Raising a lower bound for paired electrons, a few operators at a time: one C≡C bond and two lone pairs of fluoroacetylene

Fluoroacetylene (C₂HF, SMILES C#CF, with its heavy atoms numbered from the left). It lies along z. Bond lengths in Å: C1–C2 1.19. We keep 10 electrons in 8 localized RHF/6-31G orbitals, and freeze the other 12. Filled in the mean field: 1 = σ(C1–C2), 2 = px(F), 3 = py(F), 4 = πx(C1–C2), 5 = πy(C1–C2). Empty: 6 = πx*(C1–C2), 7 = πy*(C1–C2), 8 = σ*(C1–C2).

We keep only the states in which every orbital is empty or holds a pair (seniority zero), so that each orbital is a pseudospin. Let b_p remove the pair from orbital p, and n_p = b_p†b_p. Operators on different orbitals commute, b_p b_p = 0 and b_p b_p† = 1 − n_p. Then H = Σ ε_p n_p + Σ_(p<q) [V_pq n_p n_q + K_pq (b_p†b_q + b_q†b_p)], where ε is the energy of a pair, V the repulsion of two pairs and K the exchange integral. It is defined by these rounded values, in millihartree, and any others are zero.
ε1 = −9170, ε2 = −8745, ε3 = −8745, ε4 = −7354, ε5 = −7354, ε6 = −6907, ε7 = −6907, ε8 = −5946
V12 = 1116, V13 = 1116, V14 = 2021, V15 = 2021, V16 = 2078, V17 = 2078, V18 = 2613, V23 = 3113, V24 = 1098, V25 = 1092, V26 = 1227, V27 = 1251, V28 = 1168, V34 = 1092, V35 = 1098, V36 = 1251, V37 = 1227, V38 = 1168, V45 = 1753, V46 = 1678, V47 = 1787, V48 = 2118, V56 = 1787, V57 = 1678, V58 = 2118, V67 = 1860, V68 = 2135, V78 = 2135
K12 = 1, K13 = 1, K14 = 83, K15 = 83, K16 = 32, K17 = 32, K18 = 133, K23 = 44, K24 = 5, K25 = 1, K26 = 31, K27 = 2, K28 = 2, K34 = 1, K35 = 5, K36 = 2, K37 = 31, K38 = 2, K45 = 20, K46 = 141, K47 = 14, K48 = 33, K56 = 14, K57 = 141, K58 = 33, K67 = 20, K68 = 49, K78 = 49

E₀ is the lowest energy of this H for 5 pairs. Leaving out states can only raise the energy, so a lower bound for this H is not one for the whole active space. ⟨H⟩ is linear in the moments, the expectation values of normal-ordered products. As H is real, we can take the state to be real, so that a product and its adjoint have the same moment. Minimizing ⟨H⟩ over all values of the moments that meet a chosen set of necessary conditions is a semidefinite program, and gives a lower bound (the moment or sum-of-squares hierarchy, or bootstrap).

The conditions that we impose are:
- Products of occupations have the moments of some probability distribution over determinants with 5 pairs. Any other moment has the box bounds ±0.5.
- The square O†O has ⟨O†O⟩ ≥ 0 for every real combination O of the operators in a chosen basis, so that their moment matrix ⟨A†B⟩ is positive semidefinite. The basis can hold products of b, b† and n on up to two orbitals. The matrix has a block for each change in the number of pairs: b (with nb), b† (with nb†), b†b (with 1, n and nn), bb and b†b†. A moment enters the program when it first appears in H or in a condition, so a larger basis can bring new unknowns. So we test a candidate on the known part of its matrix, leaving out the operators whose products with it are new moments.

This H is small enough to diagonalize, so we do that first. To make a trial state, we take the main kets of the exact lowest state, and optimize and round their amplitudes. This trial state, which we don't normalize, gives an upper bound. Its kets list the orbitals that hold a pair.
ψ = 200|1 2 3 4 5⟩ − 33|1 2 3 5 6⟩ − 33|1 2 3 4 7⟩ − 7|2 3 4 5 8⟩ + 5|1 2 3 6 7⟩ − 3|1 3 4 5 6⟩ − 3|1 2 4 5 7⟩ − 2|2 3 4 5 6⟩ − 2|2 3 4 5 7⟩ − 2|1 2 3 4 8⟩ − 2|1 2 3 5 8⟩ + |2 3 5 6 8⟩ + |2 3 4 7 8⟩
Its energy is U ≈ −25901.108, and its correlation energy, counted from its first ket, is 53. The orbitals hold 2.00, 2.00, 2.00, 1.95, 1.95, 0.05, 0.05 and 0.00 electrons. By the gap we mean U minus the lower bound, and by a gain or loss a rise or fall of the lower bound. We also use E₀ to judge our progress and decide when to stop.

We start with an empty basis. The bound is then −26853.

At each step we look for single operators or small groups that would rule out the current minimizer, and shortlist them, mainly by cheap estimates that use ψ. We try each candidate by solving again, and keep the one that raises the bound most per operator. Those that we show or work through are picked afterwards: the winner, and a sample that favours large gains and violations. Choices are made before rounding, and ties or very near ties are broken arbitrarily. Gains, losses and computed bounds follow from the rounded gaps, so a very small gain or loss shows as zero. Moments, matrix entries, weights and other diagnostics are each rounded from unrounded values, so they can disagree in the last digits, or show as zero when small. Numbers are computed in floating point unless they are called proved. Proved bounds are rounded outwards, and the windows between them come from the printed numbers, as do percentages. By the minimizer we mean the optimal moments, taken near their analytic centre if they aren't unique.

The dual solution is a certificate: it writes ⟨H⟩ as the bound plus nonnegative terms, such as weighted squares. A term's slack is its value in ψ, so the slacks add up to the gap and show where the bound, or ψ, falls short. In a tight certificate, an operator's square can therefore have a large weight only if the operator nearly annihilates ψ. A certificate's split into squares isn't unique, so squares that we quote in different places can come from different splits. In tables, O combines the new operators, and perhaps some already in the basis, so that its square has a negative average at the minimizer.

Step 1. The gap is 952. We try 14 candidates, and show 7.
The off-diagonal moments that lower the minimizer's energy most, relative to ψ, are ⟨b1†b8⟩ = −0.5 (−0.03 in ψ; coefficient 266 in ⟨H⟩, counting every term with this moment), ⟨b4†b6⟩ = −0.5 (−0.16 in ψ; coefficient 282 in ⟨H⟩) and ⟨b5†b7⟩ = −0.5 (−0.16 in ψ; coefficient 282 in ⟨H⟩).
add | O | ⟨O†O⟩ | in ψ | gain
n5, b5†b7 | b5†b7 + 0.4 n5 | −0.24 | 0.054 | 118
b1, b7, b8 | b7 + b8 + 0.6 b1 | −1.8 | 0.34 | 206
b1†, b2†, b5† | b1† + b2† + b5† | −3.0 | 0.03 | 85
b1†, b3†, b4† | b1† + b3† + b4† | −3.0 | 0.03 | 85
b1†, b3†, b5† | b1† + b3† + b5† | −3.0 | 0.04 | 89
b1†, b4†, b6† | b1† + b4† + 0.6 b6† | −1.8 | 0.18 | 228
b1†, b4†, b8† | b1† + b4† + 0.6 b8† | −1.8 | 0.34 | 239
We keep b1†, b4† and b8†. To see why b1† and b8† go together, note that b1†|2 3 4 5 8⟩ = b8†|1 2 3 4 5⟩. These kets have amplitudes −7 and 200 in ψ, so they cancel in b1† + 0.035 b8†. Its square averages to 0.00019 in ψ, against 0.0014 for b1† alone. The new certificate has b8† in the square of b1† + 0.25 b4† + 0.08 b8†, with weight 1734, and its cross terms with b8† supply all of the coefficient 266 of ⟨b1†b8⟩ in ⟨H⟩.

Step 2. The gap is 713. We try 31 candidates, and show 10.
Terms with most slack, taking at most one from each block: 282(0.5 + ⟨b4†b6⟩) has 96; 282(0.5 + ⟨b5†b7⟩) has 96.
(a) The minimizer has ⟨b3†b4⟩ = −0.5 (0.00 in ψ; coefficient 2 in ⟨H⟩), ⟨n3⟩ = 1 and ⟨n4⟩ = 1.00. For O = b3† + b4†,
⟨O†O⟩ = [1 − ⟨n3⟩] + [1 − ⟨n4⟩] + 2⟨b3†b4⟩ = 0.00 + 0.00 − 1.00 = −1.00, against 0.03 in ψ.
Adding b3† would constrain ⟨b3†b8⟩, ⟨b1†b3⟩ and ⟨b3†b4⟩, whose box-bound terms have slack 2 + 1 + 1 = 4. It gains 4.
(b) The minimizer has ⟨b4†b5⟩ = −0.5 (0.00 in ψ; coefficient 40 in ⟨H⟩) and ⟨b4†b7⟩ = −0.5 (0.00 in ψ; coefficient 28 in ⟨H⟩). For A = b4†, B = b5†, C = b6† and D = b7†,
⟨A†A⟩ = 1 − ⟨n4⟩ = 0.00
⟨A†B⟩ = ⟨b4†b5⟩ = −0.5, ⟨B†B⟩ = 1 − ⟨n5⟩ = 0
⟨A†C⟩ = ⟨b4†b6⟩ = −0.5, ⟨B†C⟩ = ⟨b5†b6⟩ = −0.5, ⟨C†C⟩ = 1 − ⟨n6⟩ = 1.00
⟨A†D⟩ = ⟨b4†b7⟩ = −0.5, ⟨B†D⟩ = ⟨b5†b7⟩ = −0.5, ⟨C†D⟩ = ⟨b6†b7⟩ = −0.5, ⟨D†D⟩ = 1 − ⟨n7⟩ = 1.00
So O = A + B + 0.6C + 0.6D has ⟨O†O⟩ = −3.0, against 0.37 in ψ.
Adding b5†, b6† and b7† would constrain ⟨b4†b6⟩, ⟨b5†b7⟩, ⟨b1†b5⟩, ⟨b6†b8⟩ and 8 more, whose box-bound terms have slack 96 + 96 + 83 + 49 + 212 = 536. They gain 476, and separately they gain 135, 153 and 48.
(c) The minimizer has ⟨b5†b7⟩ = −0.5 (−0.16 in ψ; coefficient 282 in ⟨H⟩), ⟨n5⟩ = 1 and ⟨n7⟩ = 0.00. For O = b5† + 0.4 b7†,
⟨O†O⟩ = [1 − ⟨n5⟩] + 0.16[1 − ⟨n7⟩] + 0.8⟨b5†b7⟩ = 0.00 + 0.16 − 0.40 = −0.24, against 0.054 in ψ.
Adding b5† and b7† would constrain ⟨b5†b7⟩, ⟨b1†b5⟩, ⟨b7†b8⟩, ⟨b5†b8⟩ and 3 more, whose box-bound terms have slack 96 + 83 + 49 + 32 + 65 = 325. They gain 302, and separately they gain 135 and 48.
Gains from other candidates: b5, b7 and b8 → 181; b2† → 8; b5† → 135; b5† and b6† → 302; b6† → 153; n8b2† → 2; n8b7† → 47.
We keep b5†, b6† and b7†. Note that b4†|1 2 3 5 6⟩ = b6†|1 2 3 4 5⟩. These kets have amplitudes −33 and 200 in ψ, so they cancel in b4† + 0.17 b6†. Its square averages to 0.00014 in ψ, against 0.026 for b4† alone. The new certificate has b6† in the square of b4† + 0.3 b6† + 0.23 b1† + 0.16 b8† + …, with weight 475, and its cross terms with b6† supply all of the coefficient 282 of ⟨b4†b6⟩ in ⟨H⟩.

Step 3. The gap is 237.0. We try 31 candidates, and show 9.
Terms with most slack: the square of b1† + 0.86 b6† + 0.86 b7† + 0.82 b8† + … with weight 29 has 48; 88(0.5 + ⟨b2†b3⟩) has 44.
Off the diagonal, the energy is lowered most by ⟨b6†b8⟩ = −0.5 (0.00 in ψ; coefficient 98 in ⟨H⟩), ⟨b7†b8⟩ = −0.5 (0.00 in ψ; coefficient 98 in ⟨H⟩), ⟨b2†b3⟩ = −0.5 (0.00 in ψ; coefficient 88 in ⟨H⟩) and ⟨b2†b6⟩ = −0.5 (−0.01 in ψ; coefficient 62 in ⟨H⟩).
The minimizer has ⟨b7†b8⟩ = −0.5 (0.00 in ψ; coefficient 98 in ⟨H⟩), ⟨n7⟩ = 0.03 and ⟨n8⟩ = 0. For O = b7 + b8,
⟨O†O⟩ = ⟨n7⟩ + ⟨n8⟩ + 2⟨b7†b8⟩ = 0.03 + 0.00 − 1.00 = −0.97, against 0.03 in ψ.
Adding b7 and b8 would constrain ⟨b7†b8⟩, whose box-bound term has slack 26. They gain 40.5.
Other candidates:
add | O | ⟨O†O⟩ | in ψ | gain
n6, b6†b8 | n6 + b6†b8 | −1.0 | 0.03 | 40.5
n7, b7†b8 | n7 + b7†b8 | −1.0 | 0.03 | 40.5
b2† | b1† + b2† | −1.0 | <0.01 | 41.6
b2†, b3† | b1† + b2† + b3† | −3.0 | <0.01 | 127.2
b3† | b1† + b3† | −1.0 | <0.01 | 41.6
n5b2† | b5† + n5b2† | −1.0 | 0.03 | 1.0
n7b6† | n7b6† + 0.4 b7† | −0.20 | 0.18 | 8.9
n8b7† | n8b7† + 0.4 b8† | −0.24 | 0.16 | 39.4
We keep b2† and b3†. Note that b2†|1 3 4 5 6⟩ = b6†|1 2 3 4 5⟩. These kets have amplitudes −3 and 200 in ψ, so they cancel in b2† + 0.015 b6†. Its square averages to 0.0000062 in ψ, against 0.00021 for b2† alone. The new certificate has b2† in the square of b2† + 0.023 b3† + 0.016 b6† + …, with weight 1902, and its cross terms with b2† supply all of the coefficient 88 of ⟨b2†b3⟩ in ⟨H⟩.

Step 4. The gap is 109.8. We try 25 candidates, and show 10.
Terms with most slack: the square of b1† + 0.86 b6† + 0.86 b7† + 0.82 b8† + … with weight 29 has 48; 52(0.5 + ⟨b6†b8⟩) has 26; 52(0.5 + ⟨b7†b8⟩) has 26.
(a) The minimizer has ⟨b6†b8⟩ = −0.5 (0.00 in ψ; coefficient 98 in ⟨H⟩), ⟨b7†b8⟩ = −0.5 (0.00 in ψ; coefficient 98 in ⟨H⟩), ⟨b6†b7⟩ = −0.47 (0.00 in ψ; coefficient 40 in ⟨H⟩), ⟨n6⟩ = 0.03, ⟨n7⟩ = 0.03 and ⟨n8⟩ = 0. For O = b6 + b7 + b8,
⟨O†O⟩ = ⟨n6⟩ + ⟨n7⟩ + ⟨n8⟩ + 2⟨b6†b7⟩ + 2⟨b6†b8⟩ + 2⟨b7†b8⟩ = 0.03 + 0.03 + 0.00 − 0.94 − 1.00 − 1.00 = −2.88, against 0.06 in ψ.
Adding b6, b7 and b8 would constrain ⟨b6†b8⟩ and ⟨b7†b8⟩, whose box-bound terms have slack 26 + 26 = 52. They gain 95.8.
(b) The minimizer has ⟨n7n8⟩ = 0. For O = n7 + b7†b8,
⟨O†O⟩ = ⟨n7⟩ + [⟨n8⟩ − ⟨n7n8⟩] + 2⟨b7†b8⟩ = 0.03 + 0.00 − 1.00 = −0.97, against 0.03 in ψ.
Adding n7 and b7†b8 would constrain ⟨b7†b8⟩, whose box-bound term has slack 26. They gain 40.4.
(c) The minimizer has ⟨n6n8⟩ = 0. For O = n8b6† + 0.4 b8†,
⟨O†O⟩ = [⟨n8⟩ − ⟨n6n8⟩] + 0.16[1 − ⟨n8⟩] + 0.8⟨b6†b8⟩ = 0.00 + 0.16 − 0.40 = −0.24, against 0.16 in ψ.
Adding n8b6† would bring in 6 new moments, and constrain ⟨b6†b8⟩, whose box-bound term has slack 26. It gains 39.3.
Gains from other candidates: n6 and b6†b8 → 40.4; b7 and b8 → 40.4; n7b5† → 2.3; n6b7† → 8.9; n7b8† → 23.0; n7b8† and n8b7† → 40.4; n8b7† → 39.3.
We keep n8b6†.

Step 5. The gap is 70.5. We try 21 candidates, and show 7.
Terms with most slack: 83(0.5 + ⟨b7†b8⟩) has 41; 31(0.5 + ⟨b6†b7⟩) has 15.
Off the diagonal, the energy is lowered most by ⟨b7†b8⟩ = −0.5 (0.00 in ψ; coefficient 98 in ⟨H⟩), ⟨b6†b7⟩ = −0.5 (0.00 in ψ; coefficient 40 in ⟨H⟩) and ⟨b1†b8⟩ = −0.061 (−0.035 in ψ; coefficient 266 in ⟨H⟩).
The minimizer has ⟨b7†b8⟩ = −0.5 (0.00 in ψ; coefficient 98 in ⟨H⟩), ⟨b6†b7⟩ = −0.5 (0.00 in ψ; coefficient 40 in ⟨H⟩), ⟨n6⟩ = 0.03, ⟨n7⟩ = 0.03, ⟨n8⟩ = 0.00 and ⟨b6†b8⟩ = −0.03. For O = b7 + 0.7 b6 + 0.7 b8,
⟨O†O⟩ = ⟨n7⟩ + 0.49⟨n6⟩ + 0.49⟨n8⟩ + 1.4⟨b6†b7⟩ + 1.4⟨b7†b8⟩ + 0.98⟨b6†b8⟩ = 0.03 + 0.01 + 0.00 − 0.70 − 0.70 − 0.03 = −1.39, against 0.05 in ψ.
Adding b6, b7 and b8 would constrain ⟨b7†b8⟩ and ⟨b6†b7⟩, whose box-bound terms have slack 41 + 15 = 56. They gain 56.5.
Other candidates:
add | O | ⟨O†O⟩ | in ψ | gain
n7, b7†b8 | n7 + b7†b8 | −1.0 | 0.03 | 40.9
b8†b6, b8†b7, n8 | b8†b7 + 0.7 b8†b6 + 0.7 n8 | −1.4 | 0.05 | 56.4
b7, b8 | b7 + b8 | −1.0 | 0.03 | 40.9
n7b6† | n7b6† + 0.4 b7† | −0.21 | 0.18 | 9.6
n7b8†, n8b7† | n7b8† + n8b7† | −1.0 | 0.03 | 40.9
n8b7† | n8b7† + 0.4 b8† | −0.24 | 0.16 | 38.1
We keep n8b7†.

Step 6. The gap is 32.4. We try 21 candidates, and show 8.
Off the diagonal, the energy is lowered most by ⟨b6†b7⟩ = −0.5 (0.00 in ψ; coefficient 40 in ⟨H⟩), ⟨b1†b8⟩ = −0.064 (−0.035 in ψ; coefficient 266 in ⟨H⟩), ⟨b6†b8⟩ = −0.05 (0.00 in ψ; coefficient 98 in ⟨H⟩) and ⟨b7†b8⟩ = −0.05 (0.00 in ψ; coefficient 98 in ⟨H⟩).
The minimizer has ⟨b6†b7⟩ = −0.5 (0.00 in ψ; coefficient 40 in ⟨H⟩), ⟨n6⟩ = 0.03 and ⟨n6n7⟩ = 0.00. For O = n6b7† + 0.4 b6†,
⟨O†O⟩ = [⟨n6⟩ − ⟨n6n7⟩] + 0.16[1 − ⟨n6⟩] + 0.8⟨b6†b7⟩ = 0.03 + 0.16 − 0.40 = −0.21, against 0.18 in ψ.
Adding n6b7† would bring in 6 new moments, and constrain ⟨b6†b7⟩, whose box-bound term has slack 15.3. It gains 10.1.
Other candidates:
add | O | ⟨O†O⟩ | in ψ | gain
b7†b6, n7 | b7†b6 + n7 | −0.93 | 0.053 | 14.2
b8†b6, b8†b7 | b8†b6 + b8†b7 | −0.94 | 0.053 | 14.3
b6, b7 | b6 + b7 | −0.93 | 0.054 | 14.2
n7b5† | n7b5† + 0.2 b7† | −0.031 | 0.0012 | 3.0
n6b7†, n7b6† | n6b7† + n7b6† | −0.93 | 0.052 | 14.3
n7b6† | n7b6† + 0.4 b7† | −0.21 | 0.18 | 10.1
n6b8† | n8b6† + 0.7 n6b8† | −0.054 | 0.017 | 2.8
We keep n6b7†.

If a square averages to −v at the minimizer, forcing it up to zero should raise the bound by about kv²/2, where k is its stiffness. A new operator often gains more than that, since it allows other squares too. One extra solve gives the stiffness of every square: 1/k = gᵀ(∇²Φ)⁻¹g, where g is the gradient of that average with respect to the independent moments, and Φ = −μ Σ log det is the interior-point solver's barrier, summed over the blocks and scalar inequalities, at the central path's point with μ = gap/200. These estimates can be a poor guide, so we leave them out at steps where box bounds account for much of the gap, and out of a step's table, or its set of worked examples, if that has an estimate far above the gap.

Step 7. The gap is 22.27. We try 24 candidates, and show 11.
(a) The minimizer has ⟨b6†b7⟩ = −0.19 (0.00 in ψ; coefficient 40 in ⟨H⟩), ⟨n6⟩ = 0.04, ⟨n7⟩ = 0.03 and ⟨n6n7⟩ = 0.00. For O = n6b7† + n7b6†,
⟨O†O⟩ = [⟨n6⟩ − ⟨n6n7⟩] + [⟨n7⟩ − ⟨n6n7⟩] + 2⟨b6†b7⟩ = 0.04 + 0.03 − 0.38 = −0.31, against 0.052 in ψ.
Adding n7b6† would bring in 6 new moments, and give the enlarged matrix the lowest eigenvalue −0.18, whose eigenvector's square has stiffness 590, which suggests a gain of 10. It gains 4.18.
(b) The minimizer has ⟨n8⟩ = 0.00, ⟨b6†b8⟩ = −0.04 and ⟨b7†b8⟩ = −0.04. For O = b6 + b7 + 0.5 b8,
⟨O†O⟩ = ⟨n6⟩ + ⟨n7⟩ + 0.25⟨n8⟩ + 2⟨b6†b7⟩ + ⟨b6†b8⟩ + ⟨b7†b8⟩ = 0.04 + 0.03 + 0.00 − 0.38 − 0.04 − 0.04 = −0.39, against 0.058 in ψ.
Adding b6, b7 and b8 would give eigenvalue −0.17 and stiffness 1300, so we expect 19. They gain 8.31.
(c) The minimizer has ⟨n5n7⟩ = 0.034 (0.000 in ψ), ⟨b5†b7⟩ = −0.20 (−0.16 in ψ; coefficient 282 in ⟨H⟩) and ⟨n7⟩ = 0.034. For O = n7b5† + 0.2 b7†,
⟨O†O⟩ = [⟨n7⟩ − ⟨n5n7⟩] + 0.04[1 − ⟨n7⟩] + 0.4⟨b5†b7⟩ = 0.000 + 0.039 − 0.080 = −0.041, against 0.0012 in ψ.
Adding n7b5† would bring in 7 new moments, and give eigenvalue −0.060 and stiffness 4600, so we expect 8.3. It gains 6.96.
Gains from other candidates: n6 and b6†b7 → 4.14; b8†b6 and b8†b7 → 4.20; b8†b6, b8†b7 and n8 → 8.31; n8b1† → 0.55; n6b4† → 1.40; n6b5† → 6.65; n6b8† → 1.88; n7b8† → 1.96.
We keep n7b5†. Note that n7b5†|1 2 3 4 7⟩ = b7†|1 2 3 4 5⟩. These kets have amplitudes −33 and 200 in ψ, so they cancel in n7b5† + 0.17 b7†. Its square averages to 0.00005 in ψ, against 0.026 for n7b5† alone. The new certificate has n7b5† in the square of n7b5† − 0.69 n8b7† + 0.17 b7† − 0.1 n6b7†, with weight 218, and its cross terms with n7b5† supply 72 of the coefficient 282 of ⟨b5†b7⟩ in ⟨H⟩.

Step 8. The gap is 15.31. We try 26 candidates, and show 7.
Off the diagonal, the energy is lowered most by ⟨b1†b8⟩ = −0.068 (−0.035 in ψ; coefficient 266 in ⟨H⟩), ⟨b4†b6⟩ = −0.182 (−0.160 in ψ; coefficient 282 in ⟨H⟩), ⟨b6†b7⟩ = −0.13 (0.00 in ψ; coefficient 40 in ⟨H⟩) and ⟨b6†b8⟩ = −0.04 (0.00 in ψ; coefficient 98 in ⟨H⟩).
add | lowest eigenvector of the enlarged matrix | eigenvalue −v | eigenvector's square in ψ | k | kv²/2 | gain
b8†b6, b8†b7 | 0.7 b8†b6 + 0.7 b8†b7 | −0.10 | 0.027 | 310 | 1.6 | 1.62
b8†b6, b8†b7, n8 | 0.7 b8†b6 + 0.6 b8†b7 + 0.4 n8 | −0.12 | 0.025 | 400 | 2.9 | 5.05
n8b1† | 0.8 n8b1† + 0.5 b1† + 0.09 b8† + … | −0.0047 | 0.0021 | 52000 | 0.57 | 0.66
n4b7† | 0.7 n6b7† − 0.4 b4† + 0.4 n4b7† − 0.4 b7† + … | −0.0058 | 0.0069 | 33000 | 0.56 | 0.65
n6b8† | 0.6 n6b8† + 0.6 n8b6† + 0.3 n6b7† + 0.3 n8b7† + … | −0.038 | 0.023 | 1600 | 1.2 | 1.92
n7b8† | 0.6 n7b8† + 0.6 n8b7† + 0.4 b5† + 0.4 n7b5† + … | −0.037 | 0.013 | 1400 | 1.0 | 1.54
b4b6, b6b7 | 0.7 b6b7 − 0.7 b4b6 | −0.023 | 0.0005 | 7200 | 1.9 | 1.86
We keep n6b8†. The new certificate has n6b8† in the square of n8b6† + 0.2 n6b8† − 0.11 n8b7† + 0.05 n6b7† + …, with weight 206, and its cross terms with n6b8† supply 82 of the coefficient 98 of ⟨b6†b8⟩ in ⟨H⟩.

Step 9. The gap is 13.39. We try 22 candidates, and show 9.
Terms with most slack: the square of n8b7† + 0.8 b1† + 0.45 b5† + 0.44 b4† + … with weight 502 has 6.9.
(a) The minimizer has ⟨b6†b7⟩ = −0.14 (0.00 in ψ; coefficient 40 in ⟨H⟩), ⟨n6⟩ = 0.02, ⟨n7⟩ = 0.05 and ⟨n6n7⟩ = 0.00. For O = n6b7† + 0.9 n7b6†,
⟨O†O⟩ = [⟨n6⟩ − ⟨n6n7⟩] + 0.81[⟨n7⟩ − ⟨n6n7⟩] + 1.8⟨b6†b7⟩ = 0.02 + 0.04 − 0.25 = −0.19, against 0.047 in ψ.
Adding n7b6† would bring in 5 new moments, and give eigenvalue −0.12 and stiffness 210, so we expect 1.5. It gains 2.16.
(b) For O = b7†b6 + 0.9 n7,
⟨O†O⟩ = [⟨n6⟩ − ⟨n6n7⟩] + 0.81⟨n7⟩ + 1.8⟨b6†b7⟩ = 0.02 + 0.04 − 0.25 = −0.19, against 0.048 in ψ.
Adding b7†b6 and n7 would give eigenvalue −0.11 and stiffness 310, so we expect 1.9. They gain 2.16.
(c) The minimizer has ⟨n6b4†b7⟩ = 0.026 (0.000 in ψ; coefficient 0 in ⟨H⟩), ⟨n4n6⟩ = 0.004 and ⟨n6n7⟩ = 0.000. For O = b6b7 − 0.9 b4b6,
⟨O†O⟩ = ⟨n6n7⟩ + 0.81⟨n4n6⟩ − 1.8⟨n6b4†b7⟩ = 0.000 + 0.003 − 0.047 = −0.044, against 0.0008 in ψ.
Adding b4b6 and b6b7 would give eigenvalue −0.024 and stiffness 7100, so we expect 2.0. They gain 2.06.
Gains from other candidates: the constant, b4†b6 and b6†b7 → 4.24; b6†b4, n6 and b6†b7 → 5.30; b4, b6 and b7 → 5.29; n6b4 and n6b7 → 2.06; n8b1† → 1.45; n6b4† → 0.25.
We keep n7b6†.

Step 10. The gap is 11.23. We try 22 candidates, and show 8.
(a) The minimizer has ⟨n6⟩ = 0.004 (0.027 in ψ), ⟨b4†b6⟩ = −0.189 (−0.160 in ψ; coefficient 282 in ⟨H⟩) and ⟨n4n6⟩ = 0.004. For O = n6b4† + 0.2 b6†,
⟨O†O⟩ = [⟨n6⟩ − ⟨n4n6⟩] + 0.04[1 − ⟨n6⟩] + 0.4⟨b4†b6⟩ = 0.000 + 0.040 − 0.076 = −0.036, against 0.0012 in ψ.
Adding n6b4† would bring in 6 new moments, and give eigenvalue −0.054 and stiffness 3400, so we expect 5.0. It gains 2.66.
(b) The minimizer has ⟨n5n7⟩ = 0.038 (0.00 in ψ), ⟨n7b5†b8⟩ = −0.027 (0.000 in ψ; coefficient 0 in ⟨H⟩), ⟨n5⟩ = 0.974, ⟨n7⟩ = 0.064, ⟨n7n8⟩ = 0, ⟨b5†b7⟩ = −0.154 and ⟨b7†b8⟩ = −0.03. For O = b5† + n7b5† + 0.7 n7b8† + 0.3 b7†,
⟨O†O⟩ = [1 − ⟨n5⟩] + [⟨n7⟩ − ⟨n5n7⟩] + 0.49[⟨n7⟩ − ⟨n7n8⟩] + 0.09[1 − ⟨n7⟩] + 2[⟨n7⟩ − ⟨n5n7⟩] + 2.8⟨n7b5†b8⟩ + 1.2⟨b5†b7⟩ + 0.42⟨b7†b8⟩ = 0.168 (diagonal) − 0.221 (cross terms) = −0.053, against 0.015 in ψ.
Adding n7b8† would bring in 4 new moments, and give eigenvalue −0.026 and stiffness 1600, so we expect 0.54. It gains 0.92.
(c) The minimizer has ⟨n4⟩ = 0.96. For O = b6 + 0.2 b4,
⟨O†O⟩ = ⟨n6⟩ + 0.04⟨n4⟩ + 0.4⟨b4†b6⟩ = 0.004 + 0.038 − 0.076 = −0.034, against 0.0016 in ψ.
Adding b4 and b6 would give eigenvalue −0.032 and stiffness 7200, so we expect 3.7. They gain 2.25.
Gains from other candidates: the constant and b4†b6 → 2.57; b7†b4 and b7†b6 → 2.19; n7b1† → 0.44; n7b4† → 2.57; b4†b7† and b6†b7† → 2.57.
We keep n6b4†. Note that n6b4†|1 2 3 5 6⟩ = b6†|1 2 3 4 5⟩. These kets have amplitudes −33 and 200 in ψ, so they cancel in n6b4† + 0.17 b6†. Its square averages to 0.00005 in ψ, against 0.026 for n6b4† alone. The new certificate has n6b4† in the square of n6b4† − 0.47 b4† + 0.09 b6† + 0.03 n6b8† + …, with weight 1547, and its cross terms with n6b4† supply all of the coefficient 282 of ⟨b4†b6⟩ in ⟨H⟩.

Step 11. The gap is 8.57. We try 21 candidates, and show 10.
(a) The minimizer has ⟨b7†b8⟩ = −0.030 (0.002 in ψ; coefficient 98 in ⟨H⟩), ⟨n7⟩ = 0.030, ⟨n8⟩ = 0.001 and ⟨n7n8⟩ = 0. For O = n8b7† + 0.6 n7b8†,
⟨O†O⟩ = [⟨n8⟩ − ⟨n7n8⟩] + 0.36[⟨n7⟩ − ⟨n7n8⟩] + 1.2⟨b7†b8⟩ = 0.001 + 0.011 − 0.036 = −0.024, against 0.013 in ψ.
Adding n7b8† would bring in 5 new moments, and give eigenvalue −0.039 and stiffness 1200, so we expect 0.91. It gains 1.23.
(b) The minimizer has ⟨b1†b8⟩ = −0.065 (−0.035 in ψ; coefficient 266 in ⟨H⟩) and ⟨n8b1†b7⟩ = 0.0020 (0.0000 in ψ; coefficient 0 in ⟨H⟩). For A = n8, B = b1†b7 and C = b8†b1,
⟨A†A⟩ = ⟨n8⟩ = 0.0009
⟨A†B⟩ = ⟨n8b1†b7⟩ = 0.0020, ⟨B†B⟩ = ⟨n7⟩ − ⟨n1n7⟩ = 0.000
⟨A†C⟩ = ⟨b1†b8⟩ = −0.065, ⟨B†C⟩ = 0, ⟨C†C⟩ = ⟨n1⟩ − ⟨n1n8⟩ = 1.00
So O = A − 0.4B + 0.07C has ⟨O†O⟩ = −0.0049, against 0.0015 in ψ.
Adding b1†b7, b8†b1 and n8 would give eigenvalue −0.0042 and stiffness 220000, so we expect 1.9. They gain 3.16.
Gains from other candidates: b6†b5, b6†b7 and b6†b8 → 1.83; b8†b5, b8†b7 and n8 → 2.04; b5, b7 and b8 → 2.04; n7b5 and n7b8 → 0.58; n6b1† → 0.08; n8b1† → 1.15; n8b4† → 0.21; b5b7 and b7b8 → 0.58.
We keep n7b8†.

Step 12. The gap is 7.34. We try 19 candidates, and show 8.
(a) The minimizer has ⟨b6†b7⟩ = −0.031 (0.000 in ψ; coefficient 40 in ⟨H⟩), ⟨n5⟩ = 0.97, ⟨n6⟩ = 0.031, ⟨n7⟩ = 0.031, ⟨n5n7⟩ = 0.00, ⟨n6n7⟩ = 0.000, ⟨b5†b6⟩ = −0.008, ⟨b5†b7⟩ = −0.162 and ⟨n7b5†b6⟩ = 0.005. For O = n7 + 0.7 b7†b6 + 0.2 b7†b5,
⟨O†O⟩ = ⟨n7⟩ + 0.49[⟨n6⟩ − ⟨n6n7⟩] + 0.04[⟨n5⟩ − ⟨n5n7⟩] + 1.4⟨b6†b7⟩ + 0.4⟨b5†b7⟩ + 0.28[⟨b5†b6⟩ − ⟨n7b5†b6⟩] = 0.031 + 0.015 + 0.039 − 0.043 − 0.065 − 0.004 = −0.027, against 0.014 in ψ.
Adding b7†b5, b7†b6 and n7 would give eigenvalue −0.018 and stiffness 13000, so we expect 2.1. They gain 0.60.
(b) The minimizer has ⟨n5n7⟩ = 0.004 (0.000 in ψ). For A = n7b5†, B = n6b5† and C = b7†,
⟨A†A⟩ = ⟨n7⟩ − ⟨n5n7⟩ = 0.02724
⟨A†B⟩ = ⟨n6n7⟩ − ⟨n5n6n7⟩ = 0, ⟨B†B⟩ = ⟨n6⟩ − ⟨n5n6⟩ = 0.0015
⟨A†C⟩ = ⟨b5†b7⟩ = −0.1623, ⟨B†C⟩ = ⟨n6b5†b7⟩ = −0.0048, ⟨C†C⟩ = 1 − ⟨n7⟩ = 0.969
So O = A + 0.4B + 0.17C has ⟨O†O⟩ = −0.00035, against 0.000085 in ψ.
Adding n6b5† would bring in 4 new moments, and give eigenvalue −0.00069 and stiffness 200000, so we expect 0.05. It gains 0.45.
(c) The minimizer has ⟨b1†b8⟩ = −0.065 (−0.035 in ψ; coefficient 266 in ⟨H⟩), ⟨n8⟩ = 0.0001 (0.0014 in ψ) and ⟨n1n8⟩ = 0. For O = n8b1† + 0.07 b8†,
⟨O†O⟩ = [⟨n8⟩ − ⟨n1n8⟩] + 0.0049[1 − ⟨n8⟩] + 0.14⟨b1†b8⟩ = 0.0001 + 0.0049 − 0.0091 = −0.0041, against 0.0012 in ψ.
Adding n8b1† would bring in 8 new moments, and give eigenvalue −0.0067 and stiffness 86000, so we expect 1.9. It gains 2.83.
Gains from other candidates: the constant and b1†b8 → 2.83; b8†b1 and n8 → 2.82; b1 and b8 → 2.82; n7b1† → 0.06; n7b4† → 0.45.
We keep n8b1†. The new certificate has n8b1† in the square of n8b1† − 0.34 b1† + 0.03 b8† + …, with weight 4763, and its cross terms with n8b1† supply 250 of the coefficient 266 of ⟨b1†b8⟩ in ⟨H⟩.

Step 13. The gap is 4.51. We try 21 candidates, and show 9.
(a) The minimizer has ⟨n6⟩ = 0.0297 (0.0267 in ψ) and ⟨n7⟩ = 0.0297 (0.0267 in ψ). For A = b4†, B = n6b4†, C = n7b4† and D = b8†,
⟨A†A⟩ = 1 − ⟨n4⟩ = 0.02941
⟨A†B⟩ = ⟨n6⟩ − ⟨n4n6⟩ = 0.02767, ⟨B†B⟩ = ⟨n6⟩ − ⟨n4n6⟩ = 0.02767
⟨A†C⟩ = ⟨n7⟩ − ⟨n4n7⟩ = 0.00183, ⟨B†C⟩ = ⟨n6n7⟩ − ⟨n4n6n7⟩ = 0.00009, ⟨C†C⟩ = ⟨n7⟩ − ⟨n4n7⟩ = 0.0018
⟨A†D⟩ = ⟨b4†b8⟩ = −0.039, ⟨B†D⟩ = ⟨n6b4†b8⟩ = 0.000, ⟨C†D⟩ = ⟨n7b4†b8⟩ = −0.001, ⟨D†D⟩ = 1 − ⟨n8⟩ = 1.00
So O = A − B − 0.7C + 0.04D has ⟨O†O⟩ = −0.0013, against 0.0012 in ψ.
Adding n7b4† would bring in 5 new moments, and give eigenvalue −0.00073 and stiffness 1100000, so we expect 0.29. It gains 0.77.
(b) The minimizer has ⟨b6†b7⟩ = −0.029 (0.000 in ψ; coefficient 40 in ⟨H⟩), ⟨n5⟩ = 0.97, ⟨n6⟩ = 0.030, ⟨n7⟩ = 0.030, ⟨b5†b6⟩ = −0.01 and ⟨b5†b7⟩ = −0.164. For O = b7 + 0.7 b6 + 0.2 b5,
⟨O†O⟩ = ⟨n7⟩ + 0.49⟨n6⟩ + 0.04⟨n5⟩ + 1.4⟨b6†b7⟩ + 0.4⟨b5†b7⟩ + 0.28⟨b5†b6⟩ = 0.030 + 0.015 + 0.039 − 0.041 − 0.066 − 0.003 = −0.026, against 0.015 in ψ.
Adding b5, b6 and b7 would give eigenvalue −0.017 and stiffness 18000, so we expect 2.6. They gain 0.70.
Gains from other candidates: b6†b4, n6 and b6†b8 → 0.94; b7†b5, n7 and b7†b8 → 0.94; b4, b6 and b7 → 0.70; n8b1 and n8b4 → 0.70; n7b2† → 0.01; n6b5† → 0.77; b1b8 and b4b8 → 0.70.
We keep n7b4†. The new certificate has n7b4† in the square of n7b4† − 0.93 b4† + 0.45 n6b4† + 0.14 n7b6† + …, with weight 1714.

Step 14. The gap is 3.74. We try 22 candidates, and show 9.
Terms with most slack: the square of b4† + 0.79 b1† + 0.56 b5† + 0.55 n8b6† + … with weight 195 has 1.4.
Off the diagonal, the energy is lowered most by ⟨b5†b8⟩ = −0.040 (−0.010 in ψ; coefficient 66 in ⟨H⟩), ⟨b1†b8⟩ = −0.040 (−0.035 in ψ; coefficient 266 in ⟨H⟩) and ⟨b6†b7⟩ = −0.028 (0.000 in ψ; coefficient 40 in ⟨H⟩).
add | eigenvector | −v | in ψ | k | kv²/2 | gain
b6†b4, n6, b6†b7 | 0.8 n6 + 0.6 b6†b7 + 0.1 b6†b4 | −0.018 | 0.0083 | 20000 | 3.2 | 0.68
b7†b5, b7†b6, n7 | 0.8 n7 + 0.5 b7†b6 + 0.1 b7†b5 | −0.018 | 0.0078 | 20000 | 3.2 | 0.78
b8†b5, b8†b6, b8†b7 | 0.8 b8†b7 + 0.5 b8†b6 + 0.1 b8†b5 | −0.018 | 0.0077 | 21000 | 3.4 | 0.78
b5, b6, b7 | 0.8 b7 + 0.5 b6 + 0.1 b5 | −0.017 | 0.0077 | 22000 | 3.2 | 0.78
n4b3† | 0.8 n4b3† − 0.3 b4† + 0.3 n6b4† + 0.3 b3† + … | −0.000091 | 0.00027 | 3100000 | 0.01 | 0.00
n4b7† | 0.7 n7b4† − 0.4 n6b7† + 0.4 b7† − 0.4 n4b7† + … | −0.0018 | 0.00060 | 230000 | 0.37 | 0.35
n6b5† | 0.8 b5† − 0.5 n6b5† − 0.3 n7b5† + 0.09 b7† + … | −0.00079 | 0.00071 | 610000 | 0.19 | 0.77
n8b5† | 0.9 n8b5† + 0.5 b5† + 0.08 b7† + 0.06 b8† + … | −0.0026 | 0.0018 | 75000 | 0.25 | 0.30
b5b7, b6b7 | 0.7 b5b7 − 0.7 b6b7 | −0.0038 | 0.00045 | 51000 | 0.37 | 0.38
We keep n6b5†. The new certificate has n6b5† in the square of n6b5† − 0.89 b5† + 0.55 n7b4† + 0.4 n7b5† + …, with weight 1921.

Steps 15 to 19, showing only what we keep:
step | gap | add | O | ⟨O†O⟩ | in ψ | gain
15 | 2.969 | n4b7† | n7b4† − 0.7 n6b7† + 0.6 b7† − 0.6 n4b7† | −0.0045 | 0.0010 | 0.432
16 | 2.537 | b5, b7, b8 | b7 + 0.9 b8 + 0.2 b5 | −0.015 | 0.0027 | 0.667
17 | 1.870 | b4, b6 | b6 + b7 + 0.2 b4 + 0.2 b5 | −0.045 | 0.0033 | 1.207
18 | 0.663 | b1 | b8 + 0.9 b7 + 0.15 b5 + 0.05 b1 | −0.0015 | 0.00042 | 0.233
19 | 0.430 | n6b1† | b1† − 0.6 n6b1† + 0.04 b8† | −0.0011 | 0.00016 | 0.040

With 27 operators added, the bound is −25901.498 and the gap is 0.390. We stop here, because little is left to gain in this way.

Gains from completing one block: b†b → 0.144; b → 0.144; b† → 0.135; bb → 0.033; b†b† → 0.113.
Putting every allowed operator into the basis would leave a gap of 0.246.

The sum-of-squares certificate for the conditions that we chose, rounded to rational numbers and verified in exact arithmetic, proves E₀ ≥ −25901.499. These are some of its main squares:
weight | operator | slack
2375 | n8b1† − 0.55 b1† + 0.04 n6b1† + … | 0.012
1773 | b8 + 0.04 b1 + 0.03 b7 + 0.03 b6 + … | 0.033
1485 | n6b4† − 0.47 b4† + 0.34 n6b1† − 0.2 b1† + … | 0.035
1172 | b1† − 0.29 n6b1† − 0.16 n6b5† + 0.06 b5† + … | 0.025
1012 | n7b5† − 0.45 b5† − 0.14 n7b4† + 0.11 b7† + … | 0.023
19 | b6 + 0.9 b7 + 0.17 b4 + 0.16 b5 + … | 0.012

With the trial state, we have proved −25901.499 ≤ E₀ ≤ −25901.108, a window of 0.391, or 0.74% of ψ's correlation energy. Our earlier diagonalization gave E₀ ≈ −25901.354, so the lower bound is off by 0.145 and the upper by 0.246.